Four spins coupled to one boson mode

X and Z are Pauli matrices, a string is a product of them, and a annihilates a boson. Enclose the lowest eigenvalue E₀ of
  (a) H = −4X₁ − 2X₂ − 4X₃ − 2X₄ + a†a + (a + a†)(2Z₁ + Z₂ + Z₃ + Z₄)
  (b) H = −3X₁ − X₂ − 2X₃ − X₄ + 4a†a + (a + a†)(2Z₁ + Z₂ + Z₃ + 2Z₄)
  (c) H = −4X₁ − 3X₂ − 3X₃ − 4X₄ + a†a + (a + a†)(Z₁ + Z₂ + Z₃ + Z₄)

Bounds are rounded outwards (lower ones down, upper ones up). Percentages come from the rounded numbers as printed.

(a) A mode of frequency ω that couples to a spin operator Q has ωa†a + (a + a†)Q = ω(a + Q/ω)†(a + Q/ω) − Q²/ω. The first term is nonnegative, and is dropped. Here Q²/ω is
  (2Z₁ + Z₂ + Z₃ + Z₄)²/1 = 7 + 4Z₁Z₂ + 4Z₁Z₃ + 4Z₁Z₄ + 2Z₂Z₃ + 2Z₂Z₄ + 2Z₃Z₄, for a
so H ≥ −7 + K, with K = −4X₁ − 2X₂ − 4X₃ − 2X₄ − 4Z₁Z₂ − 4Z₁Z₃ − 4Z₁Z₄ − 2Z₂Z₃ − 2Z₂Z₄ − 2Z₃Z₄. On any set of mutually anticommuting strings P, Σ⟨P⟩² ≤ 1, because the operator Σ⟨P⟩P has the mean Σ⟨P⟩² and squares to that same number. These inequalities can be added with weights. The weighted sets
  4 × {X₁, Z₁Z₂}
  1 × {X₁, Z₁Z₃}
  3 × {X₃, Z₁Z₃}
  1 × {X₂, Z₂Z₃}
  1 × {X₃, Z₂Z₃}
  1 × {X₁, Z₁Z₄}
  3 × {X₄, Z₁Z₄}
  2 × {X₂, Z₂Z₄}
  2 × {X₃, Z₃Z₄}
add up to 6⟨X₁⟩² + 3⟨X₂⟩² + 6⟨X₃⟩² + 3⟨X₄⟩² + 4⟨Z₁Z₂⟩² + 4⟨Z₁Z₃⟩² + 4⟨Z₁Z₄⟩² + 2⟨Z₂Z₃⟩² + 2⟨Z₂Z₄⟩² + 2⟨Z₃Z₄⟩² ≤ 18. By Cauchy–Schwarz, with each squared coupling divided by its coefficient in that sum,
  ⟨K⟩² ≤ 18·(16/6 + 4/3 + 16/6 + 4/3 + 16/4 + 16/4 + 16/4 + 4/2 + 4/2 + 4/2) = 468,
so E₀ ≥ −7 − 6√13 ≥ −28.6334.

For an upper bound, give the spins (⟨Z⟩, ⟨X⟩) = (−0.96, 0.28), (−0.96, 0.28), (−0.96, 0.28), (−0.96, 0.28), so that ⟨Q⟩ is −4.8 for a. A coherent state with a = −⟨Q⟩/ω adds −⟨Q⟩²/ω, and ⟨H⟩ = −4·0.28 − 2·0.28 − 4·0.28 − 2·0.28 − 23.04 = −26.4.

Hence −28.6334 ≤ E₀ ≤ −26.4, a gap of 8.5% of the trial energy's depth below the mean over all spin states with no bosons (at 0). Numerically (uncertified) E₀ ≈ −26.6014, so the lower bound has 91% of the slack.

(b) Here Q²/ω is
  (2Z₁ + Z₂ + Z₃ + 2Z₄)²/4 = 5/2 + Z₁Z₂ + Z₁Z₃ + 2Z₁Z₄ + (1/2)Z₂Z₃ + Z₂Z₄ + Z₃Z₄, for a
so H ≥ −5/2 + K, with K = −3X₁ − X₂ − 2X₃ − X₄ − Z₁Z₂ − Z₁Z₃ − 2Z₁Z₄ − (1/2)Z₂Z₃ − Z₂Z₄ − Z₃Z₄. The weighted sets
  2 × {X₁, Z₁Z₂}
  1 × {X₁, Z₁Z₃}
  1 × {X₃, Z₁Z₃}
  1 × {X₃, Z₂Z₃}
  2 × {X₁, Z₁Z₄}
  2 × {X₄, Z₁Z₄}
  2 × {X₂, Z₂Z₄}
  2 × {X₃, Z₃Z₄}
add up to 5⟨X₁⟩² + 2⟨X₂⟩² + 4⟨X₃⟩² + 2⟨X₄⟩² + 2⟨Z₁Z₂⟩² + 2⟨Z₁Z₃⟩² + 4⟨Z₁Z₄⟩² + ⟨Z₂Z₃⟩² + 2⟨Z₂Z₄⟩² + 2⟨Z₃Z₄⟩² ≤ 13. By Cauchy–Schwarz,
  ⟨K⟩² ≤ 13·(9/5 + 1/2 + 4/4 + 1/2 + 1/2 + 1/2 + 4/4 + (1/4)/1 + 1/2 + 1/2) = 1833/20,
so E₀ ≥ −12.0735.

For an upper bound, give the spins (⟨Z⟩, ⟨X⟩) = (−0.8, 0.6), (−0.96, 0.28), (−0.8, 0.6), (−0.96, 0.28), so that ⟨Q⟩ is −5.28 for a. Then ⟨H⟩ = −3·0.6 − 0.28 − 2·0.6 − 0.28 − 0.25·27.8784 = −10.5296.

Hence −12.0735 ≤ E₀ ≤ −10.5296, a gap of 15% of the trial energy's depth below the mean over all spin states with no bosons (at 0). Numerically E₀ ≈ −10.7871, so the lower bound has 83% of the slack.

(c) Here Q²/ω is
  (Z₁ + Z₂ + Z₃ + Z₄)²/1 = 4 + 2Z₁Z₂ + 2Z₁Z₃ + 2Z₁Z₄ + 2Z₂Z₃ + 2Z₂Z₄ + 2Z₃Z₄, for a
so H ≥ −4 + K, with K = −4X₁ − 3X₂ − 3X₃ − 4X₄ − 2Z₁Z₂ − 2Z₁Z₃ − 2Z₁Z₄ − 2Z₂Z₃ − 2Z₂Z₄ − 2Z₃Z₄. The weighted sets
  3 × {X₁, Z₁Z₂}
  2 × {X₁, Z₁Z₃}
  1 × {X₃, Z₁Z₃}
  3 × {X₂, Z₂Z₃}
  3 × {X₄, Z₁Z₄}
  1 × {X₂, Z₂Z₄}
  2 × {X₄, Z₂Z₄}
  3 × {X₃, Z₃Z₄}
add up to 5⟨X₁⟩² + 4⟨X₂⟩² + 4⟨X₃⟩² + 5⟨X₄⟩² + 3⟨Z₁Z₂⟩² + 3⟨Z₁Z₃⟩² + 3⟨Z₁Z₄⟩² + 3⟨Z₂Z₃⟩² + 3⟨Z₂Z₄⟩² + 3⟨Z₃Z₄⟩² ≤ 18. By Cauchy–Schwarz,
  ⟨K⟩² ≤ 18·(16/5 + 9/4 + 9/4 + 16/5 + 4/3 + 4/3 + 4/3 + 4/3 + 4/3 + 4/3) = 1701/5,
so E₀ ≥ −22.4446.

For an upper bound, give the spins (⟨Z⟩, ⟨X⟩) = (0.8, 0.6), (0.96, 0.28), (0.96, 0.28), (0.8, 0.6), so that ⟨Q⟩ is 3.52 for a. Then ⟨H⟩ = −4·0.6 − 3·0.28 − 3·0.28 − 4·0.6 − 12.3904 = −18.8704.

Hence −22.4446 ≤ E₀ ≤ −18.8704, a gap of 19% of the trial energy's depth below the mean over all spin states with no bosons (at 0). Numerically E₀ ≈ −19.1629, so the lower bound has 92% of the slack.